Casimir bounds for a Heisenberg magnet in a field on an infinite decorated chain of four sites per cell

Site i has spin sᵢ and spin vector Sᵢ (ħ = 1). H is the sum of h over all shifts of the site numbers by multiples of 4. Enclose the ground-state energy per cell, e₀, for
  (a) h = 3S₁·S₂ + 3S₂·S₃ + 2S₂·S₄ + S₂·S₅ + 3S₃·S₈ + S₄·S₈ − 8(S₁ᶻ + S₂ᶻ + S₃ᶻ + S₄ᶻ), with all spins 1
  (b) h = 3S₁·S₂ + 3S₂·S₃ + 3S₂·S₄ + 2S₂·S₅ + S₃·S₈ + 2S₄·S₈ − 11(S₁ᶻ + S₂ᶻ + S₃ᶻ + S₄ᶻ), with all spins 1

Bounds are rounded outwards (lower ones down, upper ones up). Percentages come from the rounded numbers as printed.

(a) Giving each term its own lowest eigenvalue, e₀ ≥ −58. Larger blocks can do better, and the addition of angular momenta solves some of them. Translates of a term count as the same term.

If the spins of two groups of sites add up to p ≥ q, the scalar product of their spin vectors is at least −q(p + 1). Two groups of sites whose spins add up to p and q have, at total spin S, a scalar product of at least [S(S+1) − p(p+1) − q(q+1)]/2. When a block's field μ equals one of its allowed values of S, S(S+1)/2 − μS is least there. Allowing single bonds to take shares of the field, write h as the sum of the left sides in
  4(−S₁ᶻ) ≥ −4
  S₅·S₂ − (S₂ + S₅)ᶻ ≥ (2 − 2·2)/2 − 1 = −2
  3[S₁·S₂ − (S₁ + S₂)ᶻ] ≥ 3[(2 − 2·2)/2 − 1] = −6
  3[S₂·S₃ − (S₂ + S₃)ᶻ] ≥ −6
  S₂·S₄ ≥ −1·2 = −2
  S₂·S₄ − (S₂ + S₄)ᶻ ≥ −2
  S₃·S₈ − (S₃ + S₈)ᶻ ≥ −2
  2[S₃·S₈ − 2(S₃ + S₈)ᶻ] ≥ 2[(6 − 2·2)/2 − 4] = −6
  S₈·S₄ − (S₄ + S₈)ᶻ ≥ −2
The shared terms add up: −4 − 1 − 3 = −8 for S₁ᶻ; −1 − 3 − 3 − 1 = −8 for S₂ᶻ; −3 − 1 − 2·2 = −8 for S₃ᶻ; 1 + 1 = 2 for S₂·S₄; −1 − 1 − 2·2 − 1·2 = −8 for S₄ᶻ; 1 + 2 = 3 for S₃·S₈. So e₀ ≥ −32.

Allowing stars (a site with some of its neighbours), write h as the sum of the left sides in
  S₂·S₃ − (S₂ + S₃)ᶻ ≥ −2
  S₂·S₄ − (S₂ + S₄)ᶻ ≥ −2
  2[S₃·S₈ − (S₃ + S₈)ᶻ] ≥ 2[(2 − 2·2)/2 − 1] = −4
  (3/2)[S₂·(S₁ + S₃) − 2(S₁ + S₂ + S₃)ᶻ] ≥ (3/2)[(6 − 2 − 6)/2 − 4] = −15/2
  (1/2)[S₂·(S₁ + S₄) − 2(S₁ + S₂ + S₄)ᶻ] ≥ (1/2)[(6 − 2 − 6)/2 − 4] = −5/2
  S₂·(S₁ + S₅) − 2(S₁ + S₂ + S₅)ᶻ ≥ (6 − 2 − 6)/2 − 4 = −5
  (1/2)S₂·(S₃ + S₄) ≥ −(1/2)·1·3 = −3/2
  S₈·(S₃ + S₄) − 2(S₃ + S₄ + S₈)ᶻ ≥ −5
Here 1 + 3/2 + 1/2 = 3 for S₂·S₃; −1 − 1 − (3/2)·2 − (1/2)·2 − 1·2 = −8 for S₂ᶻ; −1 − 2 − (3/2)·2 − 1·2 = −8 for S₃ᶻ; 1 + 1/2 + 1/2 = 2 for S₂·S₄; −1 − 2 − (1/2)·2 − 1·4 = −8 for S₄ᶻ; 2 + 1 = 3 for S₃·S₈; 3/2 + 1/2 + 1 = 3 for S₁·S₂; −(3/2)·2 − (1/2)·2 − 1·4 = −8 for S₁ᶻ. So e₀ ≥ −59/2 = −29.5.

Allowing bipartite blocks (two groups with every bond between them), write h as the sum of the left sides in
  S₃·S₈ − (S₃ + S₈)ᶻ ≥ −2
  S₃·S₈ − 2(S₃ + S₈)ᶻ ≥ (6 − 2·2)/2 − 4 = −3
  (3/2)[S₂·(S₁ + S₃) − 2(S₁ + S₂ + S₃)ᶻ] ≥ −15/2
  (1/2)[S₂·(S₁ + S₄) − 2(S₁ + S₂ + S₄)ᶻ] ≥ −5/2
  S₂·(S₁ + S₅) − 2(S₁ + S₂ + S₅)ᶻ ≥ −5
  (1/2)S₂·(S₃ + S₄) ≥ −3/2
  (S₂ + S₈)·(S₃ + S₄) − 2(S₂ + S₃ + S₄ + S₈)ᶻ ≥ (6 − 2·6)/2 − 4 = −7
Here 1 + 1 + 1 = 3 for S₃·S₈; −1 − 1·2 − (3/2)·2 − 1·2 = −8 for S₃ᶻ; −1 − 1·2 − (1/2)·2 − 1·4 = −8 for S₄ᶻ; 3/2 + 1/2 + 1 = 3 for S₁·S₂, S₂·S₃; −(3/2)·2 − (1/2)·2 − 1·2 − 1·2 = −8 for S₂ᶻ; −(3/2)·2 − (1/2)·2 − 1·4 = −8 for S₁ᶻ; 1/2 + 1/2 + 1 = 2 for S₂·S₄. So e₀ ≥ −57/2 = −28.5.

For an upper bound, take the state, repeated every four sites, with
  S₁ + S₃ + S₄ (spin 3) and S₂ coupled to spin 2 up, with scalar product −4 and ⟨S₁ᶻ⟩ = ⟨S₃ᶻ⟩ = ⟨S₄ᶻ⟩ = 8/9, ⟨S₂ᶻ⟩ = −2/3
In a group of sites at its largest spin p, Sᵢ acts as sᵢ/p times the group's spin, and an inner bond gives sᵢsⱼ. The moments follow from a rule: if spins p and q are coupled to total spin S with Sᶻ = S, the first has the mean z component [S(S+1) + p(p+1) − q(q+1)]/(2S + 2). A bond between separate factors of the state gives ⟨Sᵢᶻ⟩⟨Sⱼᶻ⟩. This gives ⟨h⟩ = 3·(−4/3) + 3·(−4/3) + 2·(−4/3) + (−2/3)·(8/9) + 3·(8/9)·(8/9) + (8/9)·(8/9) − 8·2 = −1952/81 ≤ −24.0987.

Hence −28.5 ≤ e₀ ≤ −24.0987, a gap of 18% of the trial energy's depth below the spectrum's mean (at 0).

(b) Term by term, e₀ ≥ −72.

Allowing single bonds to take shares of the field, write h as the sum of the left sides in
  6(−S₁ᶻ) ≥ −6
  6(−S₃ᶻ) ≥ −6
  2[S₅·S₂ − (S₂ + S₅)ᶻ] ≥ −4
  3[S₁·S₂ − (S₁ + S₂)ᶻ] ≥ −6
  3[S₂·S₃ − (S₂ + S₃)ᶻ] ≥ −6
  3[S₂·S₄ − (S₂ + S₄)ᶻ] ≥ −6
  S₃·S₈ − 2(S₃ + S₈)ᶻ ≥ −3
  S₈·S₄ − (S₄ + S₈)ᶻ ≥ −2
  S₈·S₄ − 2(S₄ + S₈)ᶻ ≥ −3
Here −6 − 2 − 3 = −11 for S₁ᶻ; −6 − 3 − 1·2 = −11 for S₃ᶻ; −2 − 3 − 3 − 3 = −11 for S₂ᶻ; −3 − 1·2 − 1·2 − 1·4 = −11 for S₄ᶻ; 1 + 1 = 2 for S₄·S₈. So e₀ ≥ −42.

Allowing stars, write h as the sum of the left sides in
  (5/2)(−S₃ᶻ) ≥ −5/2
  S₂·S₄ − (S₂ + S₄)ᶻ ≥ −2
  S₈·S₄ − (S₄ + S₈)ᶻ ≥ −2
  (9/4)[S₂·(S₁ + S₃) − 2(S₁ + S₂ + S₃)ᶻ] ≥ (9/4)[(6 − 2 − 6)/2 − 4] = −45/4
  (1/4)[S₂·(S₁ + S₄) − 2(S₁ + S₂ + S₄)ᶻ] ≥ (1/4)[(6 − 2 − 6)/2 − 4] = −5/4
  (1/4)[S₂·(S₃ + S₄) − 2(S₂ + S₃ + S₄)ᶻ] ≥ −5/4
  (3/2)[S₂·(S₄ + S₅) − 2(S₂ + S₄ + S₅)ᶻ] ≥ −15/2
  (1/2)[S₂·(S₁ + S₃ + S₅) − 3(S₁ + S₂ + S₃ + S₅)ᶻ] ≥ (1/2)[(12 − 2 − 12)/2 − 9] = −5
  S₈·(S₃ + S₄) − 2(S₃ + S₄ + S₈)ᶻ ≥ −5
Here −5/2 − (9/4)·2 − (1/4)·2 − (1/2)·3 − 1·2 = −11 for S₃ᶻ; 1 + 1/4 + 1/4 + 3/2 = 3 for S₂·S₄; −1 − (9/4)·2 − (1/4)·2 − (1/4)·2 − (3/2)·2 − (1/2)·3 = −11 for S₂ᶻ; −1 − 1·2 − (1/4)·2 − (1/4)·2 − (3/2)·2 − 1·4 = −11 for S₄ᶻ; 1 + 1 = 2 for S₄·S₈; 9/4 + 1/4 + 1/2 = 3 for S₁·S₂, S₂·S₃; −(9/4)·2 − (1/4)·2 − (3/2)·2 − (1/2)·6 = −11 for S₁ᶻ; 3/2 + 1/2 = 2 for S₂·S₅. So e₀ ≥ −151/4 = −37.75. Allowing bipartite blocks gains nothing.

For an upper bound, take the state, repeated every four sites, with
  S₁ + S₃ + S₄ (spin 3) and S₂ coupled to spin 3 up, with scalar product −1 and ⟨S₁ᶻ⟩ = ⟨S₃ᶻ⟩ = ⟨S₄ᶻ⟩ = 11/12, ⟨S₂ᶻ⟩ = 1/4
This gives ⟨h⟩ = 3·(−1/3) + 3·(−1/3) + 3·(−1/3) + 2·(1/4)·(11/12) + (11/12)·(11/12) + 2·(11/12)·(11/12) − 11·3 = −1585/48 ≤ −33.0208.

Hence −37.75 ≤ e₀ ≤ −33.0208, a gap of 14% of the trial energy's depth below the spectrum's mean (at 0).